Barta bounds for the 3pπ level of ClC²²⁺ at R = 0.2

An electron in ℝ³ has H = −½Δ − 17/r_A − 6/r_B in atomic units, with A and B fixed 0.2 apart. With ξ = (r_A+r_B)/0.2 and η = (r_B−r_A)/0.2, 3pπ is ρe^(iφ)f(ξ)g(η), in cylindrical ρ and φ, where f has one node and g has no node. We enclose its energy E without any integral.

Bounds are rounded outwards (lower ones down, upper ones up). Gaps come from the printed bounds.

For E = −50p², 2r_Ar_B(H−E) acts on fg as the sum of
X = −(ξ²−1)∂² − 4ξ∂ + p²(ξ²−1) − 4.6ξ and Y = −(1−η²)∂² + 4η∂ + p²(1−η²) − 2.2η.
X's second eigenvalue α and Y's lowest β grow with p and cancel at 3pπ, so α + β ≥ 0 at some p proves E ≥ −50p². Barta's inequality, applied between the nodes, keeps them within the ranges of Xf/f and Yg/g for trial functions with the right numbers of nodes. These ratios have poles unless Xf and Yg vanish at the nodes.

From below, take p = 0.745, t = (ξ−1)/(ξ+1) in [0,1), and f = (ξ+1)^(1.09) e^(−0.745ξ)h(t). Then Xf/f has the term (1.49×3.09 − 4.6)ξ ≥ 0.0041, and the rest is −3.804 − 2.278t − [t(1−t)²h″ + (2 − 2.8t − 2.18t²)h′]/h. Put h = (t−0.511)exp(∫v dt) with v ≈ 0.0002, which makes Xf vanish at 0.511. That makes the rest
0.109 − 0.097t + (3×10⁻⁵)t² − (3×10⁻⁸)t³,
which runs from 0.109 at t = 0 to 0.012 at 1. Adding the ξ term's 0.0041, α ≥ 0.01.
Put g = exp(∫v dη) with v = 0.55. Then Yg/g = 0.555 − 2.2η − 0.555η² − (1−η²)(0.303) + 4η(0.55)
= 0.253 − 0.253η²,
whose turning and end values are 0.000 at η = −1, 0.253 at 0 and 0.000 at 1. So β ≥ 0.00, α + β ≥ 0.01, and E ≥ −50(0.745)² ≥ −27.76. Here and below, coefficients are shown rounded, but each step and value uses the exact ones.

From above, take p = 0.73, and f = (ξ+1)^(1.15) e^(−0.73ξ)h(t). Then Xf/f has the term (1.46×3.15 − 4.6)ξ ≤ −0.001, and the rest is −3.979 − 2.4725t − [t(1−t)²h″ + (2 − 2.62t − 2.3t²)h′]/h. Put h = (t−0.5246)exp(∫v dt) with v ≈ 0.0313, which makes Xf vanish at 0.5246. That makes the rest
−0.2292 + 0.0009t + 0.0114t² − 0.001t³,
which runs from −0.2292 at t = 0 to −0.2179 at 1. Adding the ξ term's −0.001, α ≤ −0.218.
Put g = exp(∫v dη) with v = 0.577. Then Yg/g = 0.5329 − 2.2η − 0.5329η² − (1−η²)(0.3329) + 4η(0.577)
= 0.2000 + 0.108η − 0.2000η²,
whose turning and end values are −0.1080 at η = −1, 0.2146 at 0.27 and 0.1080 at 1. So β ≤ 0.215, α + β ≤ −0.003, and E ≤ −50(0.73)² ≤ −26.64.

At p = 0.745, α's floor 0.01 becomes −0.71 with the node 0.511 at 0.501 and −0.39 with the node 0.511 at 0.521. At p = 0.745, β's floor 0.00 becomes −2.20 without the coefficient 0.55. Without (ξ+1)^(1.09), Xf/f would fall like −1.62ξ and give no bound.

Tuning p, the nodes and the polynomials in the two exponents, of the listed degrees in t and η, gives these bounds on E. It starts from a fit to the finite-difference results below. The slack is how far the floors lie under α and β at the true p.
degrees | lower | upper | gap/(−E) | slack under α, β | time
1, 0 | −36.8 | −20.7 | 60% | 0.0005, 2 | 80 ms
1, 1 | −27.46 | −26.68 | 2.9% | 0.0005, 0.2 | 60 ms
2, 2 | −26.844 | −26.796 | 0.18% | 2×10⁻⁶, 0.009 | 90 ms
2, 3 | −26.8174 | −26.8139 | 0.013% | 2×10⁻⁶, 0.0007 | 80 ms
3, 4 | −26.814957 | −26.814863 | 0.00035% | <10⁻⁶, 1×10⁻⁵ | 0.1 s
4, 6 | −26.8149123 | −26.8149106 | 6.3×10⁻⁶% | <10⁻⁶, <10⁻⁶ | 0.1 s

Finite differences, uncertified, give E ≈ −26.8149 and α = −β ≈ −0.1806, with f vanishing at t ≈ 0.523.